Two electrons on a ring with two barriers

Two electrons (ħ = m = 1) move in the continuum on a ring of circumference 6, with −3 ≤ x ≤ 3, in the potential v(x) = 2χ[−1.75, −1.25] + 0.2χ[1, 2], where χ is 1 on its interval and 0 elsewhere. They have the softened Coulomb repulsion w(r) = 1/√(r² + 0.25) along the chord r = (6/π)|sin(πΔx/6)|. E is the lowest singlet without flux. What does a flux Φ of half a quantum do?

Bounds, including those on w and one-electron levels, are rounded outwards (lower ones down, upper ones up). Tabulated gaps come from the printed numbers.

The lowest one-electron levels are:
Φ | orbital | free wavenumber | energy to first order in v | certified at least
0 | 1 | 0 | 0 + 0.200 | 0.133
0 | 2, 3 | ±(1/3)π | 0.548 + 0.200 ± 0.187 | 0.560, 0.885
0 | 4, 5 | ±(2/3)π | 2.193 + 0.200 ± 0.152 | 2.239, 2.557
½ | 1, 2 | ±(1/6)π | 0.137 + 0.200 ± 0.133 | 0.200, 0.356
Dropping w gives E ≥ 2 × 0.133 = 0.266, and w ≥ w(6/π) ≥ 0.506 raises that to 0.772.

A preliminary trial state gives E ≤ 1.07. Bazley's inequality w ≥ P[P(w + c)⁻¹P]⁻¹P − c holds for any projection P and shift c > 0. If P keeps the orbital products with energy under the cutoff 1.07 + c, all others stay at or above 1.07, and a finite matrix gives the bound. For the orbitals (1,1) alone, ⟨w⟩ ≈ 0.934 would become 1/0.9096 − 0.3 ≈ 0.799 at c = 0.3. The cutoff 1.37 keeps (1,1), (1,2), (1,3) and (2,2), where 1/(w + 0.3) ≈ [[0.910, 0, −0.077, −0.200], [0, 0.728, 0, 0], [−0.077, 0, 0.792, 0.072], [−0.200, 0, 0.072, 0.911]]. From unrounded entries and orbital energies, H becomes [[1.128, 0, 0.091, 0.248], [0, 1.769, 0, 0], [0.091, 0, 1.997, −0.081], [0.248, 0, −0.081, 1.981]], which gives 1.048. The final trial state's main configurations in the first eight orbitals have these uncertified weights.
orbitals | energy | in that matrix's lowest state | in the final trial state
(1,1) | 2 × 0.133 = 0.266 | 0.9167 | 0.8918
(2,2) | 2 × 0.560 = 1.120 | 0.0702 | 0.0784
(1,3) | 0.133 + 0.885 = 1.018 | 0.0131 | 0.0152
(3,3) | 2 × 0.885 = 1.770 | left out | 0.0140
(2,4) | 0.560 + 2.239 = 2.799 | left out | 0.0002
all others | – | under 0.0005 | 0.0004

Rayleigh–Ritz gives upper bounds, and gaps are relative to w's effect, 0.795.
c | cutoff | states | lower | upper | gap
0.3 | 1.37 | 4 | 1.048 | 1.087 | 4.9%
3 | 4.07 | 12 | 1.0601 | 1.0621 | 0.25%
10 | 11.07 | 34 | 1.060696 | 1.060784 | 0.011%
30 | 31.07 | 94 | 1.060720 | 1.060753 | 0.0042%
So 1.060720 ≤ E ≤ 1.060753. Even without w, the enclosures of the orbital energies would leave a gap of 2.4×10⁻⁵. The trial state has ⟨w⟩ ≈ 0.693 and largest natural occupations 1.811, 0.157, 0.032, under 0.001.

The same method encloses the other states.
state | bound without w | main orbitals and weight | lower | upper | minus E
lowest triplet at Φ = 0 | 0.693 | (1,2), over 99% | 1.290041 | 1.290060 | [0.229288, 0.229340]
lowest singlet at Φ = ½ | 0.400 | (1,1), 71% | 1.209535 | 1.209552 | [0.148782, 0.148832]
lowest triplet at Φ = ½ | 0.556 | (1,2), over 99% | 1.160039 | 1.160073 | [0.099286, 0.099353]
The flux raises the ground state by between 0.099286 and 0.099353. The ground state is a singlet at Φ = 0 and a triplet at Φ = ½.

Other repulsions give:
w | ground state at Φ = 0 | at Φ = ½ | shift
0.1/√(r² + 0.25) | singlet [0.35803, 0.35807] | singlet [0.49962, 0.49963] | [0.14155, 0.14160]
0.25/√(r² + 0.25) | singlet [0.48939, 0.48943] | singlet [0.63878, 0.63880] | [0.14935, 0.14941]
0.5/√(r² + 0.25) | singlet [0.69364, 0.69368] | singlet [0.84798, 0.84800] | [0.15430, 0.15436]
1.5/√(r² + 0.25) | singlet [1.39332, 1.39337] | triplet [1.45522, 1.45527] | [0.06185, 0.06195]